Building the Kantorovich potential of three electrons on 7 sites of a honeycomb lattice

A finite lattice model has three electrons, at most two per site. Along two unit vectors at 60°, the sites are A (4,0), B (2,2), C (3,2), D (1,3), E (1,4), F (2,4), G (0,5). The Coulomb pair energy 36/r is rounded to w = 36, 21, 18, 14, 12, 10, 10, 8 at squared distances r² = 1, 3, 4, 7, 9, 12, 13, 21. A pair on one site has w = 50. The mean occupations are ρ = A 0.1, B 0.2, C 0.2, D 0.4, E 1.3, F 0.4, G 0.4. A plan is a mixture of configurations (lists of occupied sites) with these means, and V is the least mean repulsion of any plan. No quantum state with these occupations has less.

The pair energies are
   A  B  C  D  E  F  G
A 50 18 21 12 10 10  8
B    50 36 36 21 18 14
C       50 21 18 21 12
D          50 36 21 21
E             50 36 36
F                50 21
G                   50

Given any potential u on the sites, call a configuration's repulsion minus its sum of u its net energy. If c is the lowest of the 77 net energies, averaging gives V ≥ c + Σ u_i ρ_i. Start from u = 0. The lowest configuration is AFG, so V ≥ c = 10 + 8 + 21 = 39.

If every lowest configuration has at most k electrons in a set S, but ρ(S) > k, raising u on S by δ gains δ(ρ(S) − k), until a fuller configuration ties. Each step scans many sets for an S with a large gain. It lists the configurations that are lowest, then one that ties with them soonest and its present net energy. A site written twice counts double, and is raised by 2δ.
1. S = E has ρ = 1.3 but gets none from AFG. ABE has 1 there, at 49, so δ = 10. Now u = (0, 0, 0, 0, 10, 0, 0), c = 39, V ≥ 52.
2. S = BCDEFG has ρ = 2.9 but gets 2 from ABE, ACE, AFG. BFG has 3 there, at 53, so δ = 14. Now u = (0, 14, 14, 14, 24, 14, 14), c = 11, V ≥ 64.6.
3. S = DE has ρ = 1.7 but gets at most 1 from ABE, ACE, AFG, BFG. ADE has 2 there, at 58 − 14 − 24 = 20, so δ = 9. Now u = (0, 14, 14, 23, 33, 14, 14), c = 2, V ≥ 70.9.
4. S = BDEFG has ρ = 2.7 but gets at most 2 from ABE, ACE, ADE. BEG has 3 there, at 71 − 14 − 33 − 14 = 10, so δ = 8. Now u = (0, 22, 14, 31, 41, 22, 22), c = −14, V ≥ 76.5.
5. S = EFG has ρ = 2.1 but gets at most 2 from ABE, ADE, BEG. EFG has 3 there, at 93 − 41 − 22 − 22 = 8, so δ = 22. Now u = (0, 22, 14, 31, 63, 44, 44), c = −58, V ≥ 78.7.
6. S = CDE has ρ = 1.9 but gets 1 from BEG, EFG. AEE has 2 there, at 70 − 63 − 63 = −56, so δ = 2. Now u = (0, 22, 16, 33, 65, 44, 44), c = −60, V ≥ 80.5.
7. S = D has ρ = 0.4 but gets none from AEE, BEE, BEG, CEE, EFG. DFG has 1 there, at 63 − 33 − 44 − 44 = −58, so δ = 2. Now u = (0, 22, 16, 35, 65, 44, 44), c = −60, V ≥ 81.3.
8. S = DEF has ρ = 2.1 but gets at most 2 from AEE, BEE, BEG, CEE, DFG, EFG. EEF has 3 there, at 122 − 65 − 65 − 44 = −52, so δ = 8. Now u = (0, 22, 16, 43, 73, 52, 44), c = −76, V ≥ 82.1.
9. S = DEG has ρ = 2.1 but gets 2 from AEE, BEE, CEE, DFG, EEF, EFG. EEG has 3 there, at 122 − 73 − 73 − 44 = −68, so δ = 8. Now u = (0, 22, 16, 51, 81, 52, 52), c = −92, V ≥ 82.9.
10. S = DDE has ρ = 2.1 but gets at most 2 from AEE, BEE, CEE, DFG, EEF, EEG, EFG. DEE has 4 there, at 122 − 51 − 81 − 81 = −91, so δ = 1/2 = 0.5. Now u = (0, 22, 16, 52, 81.5, 52, 52), c = −93, V ≥ 82.95.

The lowest configurations can now be mixed into ρ, and such a plan attains the bound:
probability | configuration | repulsion | sum of u
0.35 | DFG | 21 + 21 + 21 = 63 | 156
0.2 | BEE | 21 + 21 + 50 = 92 | 185
0.2 | CEE | 18 + 18 + 50 = 86 | 179
0.1 | AEE | 10 + 10 + 50 = 70 | 163
0.05 | DEE | 36 + 36 + 50 = 122 | 215
0.05 | EEF | 50 + 36 + 36 = 122 | 215
0.05 | EEG | 50 + 36 + 36 = 122 | 215
Hence V = 0.35·63 + 0.2·92 + 0.2·86 + 0.1·70 + 0.05·122 + 0.05·122 + 0.05·122 = 82.95, which is 64.41 below the mean field, ½Σ_ij w_ij ρ_i ρ_j = 147.36. Relative to that 64.41, the gap was 68% initially, 28% after step 2, 6.6% after step 5, 1.3% after step 8 and 0.078% after step 9.

A state with this density exceeds V by its mean net energy above c. The next configurations are DEF (0.5 above), DEG (0.5 above), EFG (0.5 above), BEG (8.5 above), CEG (9.5 above) and BEF (12.5 above). So any state with this density, quantum or classical, whose repulsion is at most 83 has at least 90% of its probability on the seven lowest ones.